Density-matrix bounds for trisilane (H₃SiSiH₂SiH₃) as the Si1–Si2 bond stretches, (6e, 6o)

The model geometry is C2v, with these bond lengths in Å: Si1–Si2, Si2–Si3 2.31; Si1–H1, Si1–H2, Si3–H7, Si3–H8 1.47; Si1–H3, Si3–H6 1.46; Si2–H4, Si2–H5 1.47. Angles: Si3–Si2–Si1 116°, H4–Si2–Si1 109°, H3–Si1–Si2 114°, H1–Si1–Si2 112°. Dihedrals: H1–Si1–Si2–Si3 −59°, Si3–Si2–Si1–H3 180°, H4–Si2–Si1–H3 about −57°. From there Si1–Si2 is set to r = 2, 2.31, 2.8, 3.3, 3.9, 4.6 and 5.8 Å, the pieces moving rigidly. At each point H is the Coulomb Hamiltonian of 6 electrons in the 6 natural orbitals of a ¹A′ CASSCF/6-31G solution, with 22 inner orbitals (16 a′, 6 a″) kept full. This finite model is defined by its integrals in double precision, and its lower bounds say nothing about the continuum.

Orbitals at 2.31 Å (Cs labels; main atomic weights):
1 (a′): σ(Si1–Si2); Si2 3p 34%, Si1 3p 29%, Si1 3s 16%
2 (a′): σ(Si3–H6); H6 1s 37%, Si3 3p 27%, H3 1s 14%
3 (a′): σ(Si1–H3); Si1 3p 33%, H3 1s 33%, H6 1s 14%
4 (a′): σ*(Si–Si, Si–H); H3 1s 23%, Si1 3s 18%, H6 1s 16%
5 (a′): σ*(Si1–H3, Si3–H6); H6 1s 26%, Si3 3p 24%, H3 1s 18%
6 (a′): σ*(Si1–Si2); Si1 3p 38%, Si2 3p 25%, Si2 3s 13%

E(r) is H's lowest singlet eigenvalue, in millihartree (mEh) from −871.252 hartree. The correlation energy will mean its depth below the restricted Hartree–Fock solution of H that is reached from Φ, the closed-shell determinant of these orbitals with most weight in that state. How do the lower bounds hold up along this path, and do MP2 or coupled cluster fall below them?

Energy bounds are rounded outwards (lower ones down, upper ones up), and MP2, CCSD and CCSD(T) energies towards E. The bounds' gaps, and the percentages that follow, come from the printed numbers, and are rounded up where marked ≤.

⟨H⟩ is linear in the one- and two-electron density matrices (the moments), so its minimum under conditions that every state obeys is a lower bound, here certified in interval arithmetic. The minimizing moments are called the optimum. With annihilators a, occupations n = a†a and their total N, ⟨B†B⟩ ≥ 0 for any linear combination B of monomials aa (D), a†a† (Q) or a†a (G). For aaa (T1) or a†aa (T2), the three-electron terms cancel in ⟨B†B + BB†⟩ ≥ 0. The moments are spin-invariant, and obey the sum rules ⟨X(N − 6)⟩ = ⟨XS_z⟩ = 0 for X = 1 or a†a.

Full CI gives the trial state Ψ (¹A′), which is numerically exact, so the gaps below are the lower bounds' own slack.
r | natural occupations | weight of Φ | correlation energy | E ≤
2 Å | 1.99 1.98 1.98 0.02 0.02 0.01 | 0.97 | 35.4 | 7.815
2.31 Å | 1.98 1.98 1.98 0.02 0.02 0.02 | 0.97 | 38.6 | −39.003
2.8 Å | 1.98 1.98 1.95 0.05 0.02 0.02 | 0.95 | 45.9 | −23.696
3.3 Å | 1.98 1.98 1.86 0.14 0.02 0.02 | 0.91 | 58.0 | 9.743
3.9 Å | 1.98 1.98 1.64 0.36 0.02 0.02 | 0.80 | 81.5 | 37.480
4.6 Å | 1.98 1.98 1.34 0.66 0.02 0.02 | 0.65 | 116 | 49.986
5.8 Å | 1.98 1.98 1.08 0.92 0.02 0.02 | 0.53 | 159 | 53.346

Lower bounds, with each gap as a share of the correlation energy:
r | DQ | DQG | DQG+T1 | DQG+T1+T2
2 Å | −9.44 (49%) | 7.164 (1.8%) | 7.773 (0.12%) | 7.813 (≤ 0.0057%)
2.31 Å | −59.00 (52%) | −39.683 (1.8%) | −39.050 (0.12%) | −39.005 (≤ 0.0052%)
2.8 Å | −45.5 (48%) | −24.397 (1.5%) | −23.756 (0.13%) | −23.699 (0.0065%)
3.3 Å | −11.7 (37%) | 8.992 (1.3%) | 9.672 (0.12%) | 9.740 (0.0052%)
3.9 Å | −15.8 (65%) | 36.691 (0.97%) | 37.413 (0.082%) | 37.478 (≤ 0.0025%)
4.6 Å | −65.9 (99.9%) | 49.344 (0.55%) | 49.945 (0.035%) | 49.985 (≤ 0.00087%)
5.8 Å | −135.1 (119%) | 52.926 (0.26%) | 53.333 (0.0082%) | 53.345 (≤ 0.00063%)
mean seconds | 0.1 | 0.3 | 0.4 | 2.3

Next is the DQG optimum, uncertified. An eigenvalue is the least value of a condition's mean square over B with coefficients of norm 1 (– if above −10⁻⁵).
r | DQG gap | largest difference from Ψ's occupations | T1 eigenvalue | T2 eigenvalue | gap closed by T1
2 Å | 0.651 | 0.0007 | −0.00097 | −0.0016 | 94%
2.31 Å | 0.680 | 0.0013 | −0.0013 | −0.0022 | 93%
2.8 Å | 0.701 | 0.0011 | −0.0017 | −0.0029 | 91%
3.3 Å | 0.751 | 0.0012 | −0.0023 | −0.0037 | 91%
3.9 Å | 0.789 | 0.0011 | −0.0032 | −0.0047 | 92%
4.6 Å | 0.642 | 0.0047 | −0.0039 | −0.0059 | 94%
5.8 Å | 0.420 | 0.0046 | −0.0041 | −0.0066 | 97%

At 2.31 Å, Ψ has the leading weights |222000⟩ 0.970, |211110⟩ 0.0063, |202020⟩ 0.0026 (digits are occupations of that point's natural orbitals, in order). The DQG optimum violates T1, for example on orbitals 1 [σ(Si1–Si2)], 2 [σ(Si3–H6)], 3 [σ(Si1–H3)] and 5 [σ*(Si1–H3, Si3–H6)]. Take B₁ = a₅↑a₂↑a₁↑ and B₂ = a₅↑a₃↑a₂↑ (braces are anticommutators).
rounded mean of | Ψ | DQG
{B₁†, B₁} = n₁↑n₂↑n₅↑ + (1−n₁↑)(1−n₂↑)(1−n₅↑) = 1 − n₁↑ − n₂↑ − n₅↑ + n₁↑n₂↑ + n₁↑n₅↑ + n₂↑n₅↑ | 0.00438 | 0.00401
{B₂†, B₂} = n₂↑n₃↑n₅↑ + (1−n₂↑)(1−n₃↑)(1−n₅↑) | 0.00048 | 0.00025
{B₁†, B₂} = −[n₂↑n₅↑ − (1−n₂↑)(1−n₅↑)]a†₁↑a₃↑ = (1 − n₂↑ − n₅↑)a†₁↑a₃↑ | 0.00137 | 0.00148
In the last column the cross term's size exceeds the Cauchy–Schwarz limit √(0.00401×0.00025) = 0.00100. For B = B₁ − 2B₂, ⟨B†B + BB†⟩ = 0.00401 + 4×0.00025 − 4×0.00148 = −0.00091, against 0.00082 in Ψ. Alone, this 2×2 block gives E ≥ −39.675, closing 1.2% of the gap.

That optimum also violates T2, for example on orbitals 1 [σ(Si1–Si2)], 2 [σ(Si3–H6)] and 3 [σ(Si1–H3)]. Take B₁ = a†₂↓a₃↑a₁↑, B₂ = a†₃↓a₂↑a₁↑ and B₃ = a†₃↓a₃↑a₁↑.
rounded mean of | Ψ | DQG
{B₁†, B₁} = n₁↑(1−n₂↓)n₃↑ + (1−n₁↑)n₂↓(1−n₃↑) = n₂↓ − n₁↑n₂↓ + n₁↑n₃↑ − n₂↓n₃↑ | 0.00603 | 0.00597
{B₂†, B₂} = n₁↑n₂↑(1−n₃↓) + (1−n₁↑)(1−n₂↑)n₃↓ | 0.00606 | 0.00570
{B₃†, B₃} = n₁↑n₃↑(1−n₃↓) + (1−n₁↑)(1−n₃↑)n₃↓ | 0.00388 | 0.00360
{B₁†, B₂} = −[n₁↑ + (1−n₁↑)]a†₃↑a†₃↓a₂↓a₂↑ = −a†₃↑a†₃↓a₂↓a₂↑ | −0.00406 | −0.00431
{B₁†, B₃} = −[n₁↑n₃↑ − (1−n₁↑)(1−n₃↑)]a†₃↓a₂↓ = (1 − n₁↑ − n₃↑)a†₃↓a₂↓ | −0.00197 | −0.00218
{B₂†, B₃} = [n₁↑(1−n₃↓) − (1−n₁↑)n₃↓]a†₂↑a₃↑ = (n₁↑ − n₃↓)a†₂↑a₃↑ | −0.00177 | −0.00151
For B = B₁ + B₂ + B₃, the last column gives ⟨B†B + BB†⟩ = 0.00597 + 0.00570 + 0.00360 − 2×0.00431 − 2×0.00218 − 2×0.00151 = −0.00073, against 0.00037 in Ψ. Alone, this 3×3 block gives E ≥ −39.680, closing 0.4% of the gap.

At 3.9 Å, where the DQG gap is largest in mEh, Ψ has the leading weights |222000⟩ 0.801, |220200⟩ 0.177, |022002⟩ 0.0079. The DQG optimum violates T1, for example on orbitals 2 [σ(Si1–H3)], 4 [σ*(Si1–Si2)] and 5 [σ*(Si1–H3)]. For B = a₅↑a₄↑a₂↓, {B†, B} = n₂↓n₄↑n₅↑ + (1−n₂↓)(1−n₄↑)(1−n₅↑) = 1 − n₂↓ − n₄↑ − n₅↑ + n₂↓n₄↑ + n₂↓n₅↑ + n₄↑n₅↑ has the mean 0.0001 in Ψ, but −0.0005 in that optimum. Alone, this inequality gives E ≥ 36.696, closing 0.6% of the gap.

That optimum also violates T2, for example on orbitals 1 [σ(Si3–H6)], 4 [σ*(Si1–Si2)] and 6 [σ*(Si3–H6)]. For B = a†₄↓a₆↑a₁↑, {B†, B} = n₁↑(1−n₄↓)n₆↑ + (1−n₁↑)n₄↓(1−n₆↑) = n₄↓ − n₁↑n₄↓ + n₁↑n₆↑ − n₄↓n₆↑ has the mean 0.0002 in Ψ, but −0.0004 in that optimum. Alone, this inequality gives E ≥ 36.693, closing 0.3% of the gap.

At 5.8 Å, Ψ has the leading weights |222000⟩ 0.528, |220200⟩ 0.450, |022002⟩ 0.0052. The DQG optimum violates T1, for example on orbitals 2 [σ(Si1–H3)], 3 [σ(Si1–Si2)], 4 [σ*(Si1–Si2)] and 5 [σ*(Si1–H3)]. Take B₁ = a₅↓a₃↑a₂↑ and B₂ = a₅↑a₄↓a₂↑.
rounded mean of | Ψ | DQG
{B₁†, B₁} = n₂↑n₃↑n₅↓ + (1−n₂↑)(1−n₃↑)(1−n₅↓) = 1 − n₂↑ − n₃↑ − n₅↓ + n₂↑n₃↑ + n₂↑n₅↓ + n₃↑n₅↓ | 0.0003 | 0.0005
{B₂†, B₂} = n₂↑n₄↓n₅↑ + (1−n₂↑)(1−n₄↓)(1−n₅↑) | 0.0007 | 0.0001
{B₁†, B₂} = [n₂↑ + (1−n₂↑)]a†₃↑a†₅↓a₅↑a₄↓ = a†₃↑a†₅↓a₅↑a₄↓ | −0.0003 | −0.0016
In the last column the cross term's size exceeds the Cauchy–Schwarz limit √(0.0005×0.0001) = 0.0002. For B = B₁ + B₂, ⟨B†B + BB†⟩ = 0.0005 + 0.0001 − 2×0.0016 = −0.0026, against 0.0004 in Ψ. Alone, this 2×2 block, the better of two tried, gives E ≥ 52.947, closing 5.0% of the gap.

MP2, CCSD (iterated from the CISD amplitudes) and CCSD(T) are floating-point values for the same H, on the restricted Hartree–Fock solution that Φ relaxes to. A value below a lower bound is marked with the first rung that shows it. Unmarked values lie above E.
r | HOMO–LUMO gap (hartree) | MP2 | CCSD | CCSD(T)
2 Å | 0.88 | 19.7 | 7.829 | 7.819
2.31 Å | 0.74 | −25.7 | −38.978 | −38.994
2.8 Å | 0.52 | −6.4 | −23.624 | −23.669
3.3 Å | 0.37 | 34.4 | 9.941 | 9.815
3.9 Å | 0.27 | 76.5 | 37.98 | 37.614
4.6 Å | 0.19 | 106.7 | 50.92 | 50.026
5.8 Å | 0.12 | 112.1 | 54.68 | 52.95 < DQG+T1
CCSD(T) is below this H's exact energy at 5.8 Å, by at least 53.345 − 52.95 = 0.395 mEh (0.25% of the correlation energy).

One point's lower bound and another's upper bound enclose E(5.8 Å) − E(2.31 Å), which the trial energies put at 92.349.
conditions | at least | at most | width over that
DQG | 52.926 − (−39.003) = 91.929 | 53.346 − (−39.683) = 93.029 | 1.2%
DQG+T1 | 53.333 − (−39.003) = 92.336 | 53.346 − (−39.050) = 92.396 | 0.065%
DQG+T1+T2 | 53.345 − (−39.003) = 92.348 | 53.346 − (−39.005) = 92.351 | 0.0032%
DQG proves that 2.31 Å is the lowest of these points in this orbital space, whereas DQ cannot rule out 2.8 Å, 4.6 Å or 5.8 Å.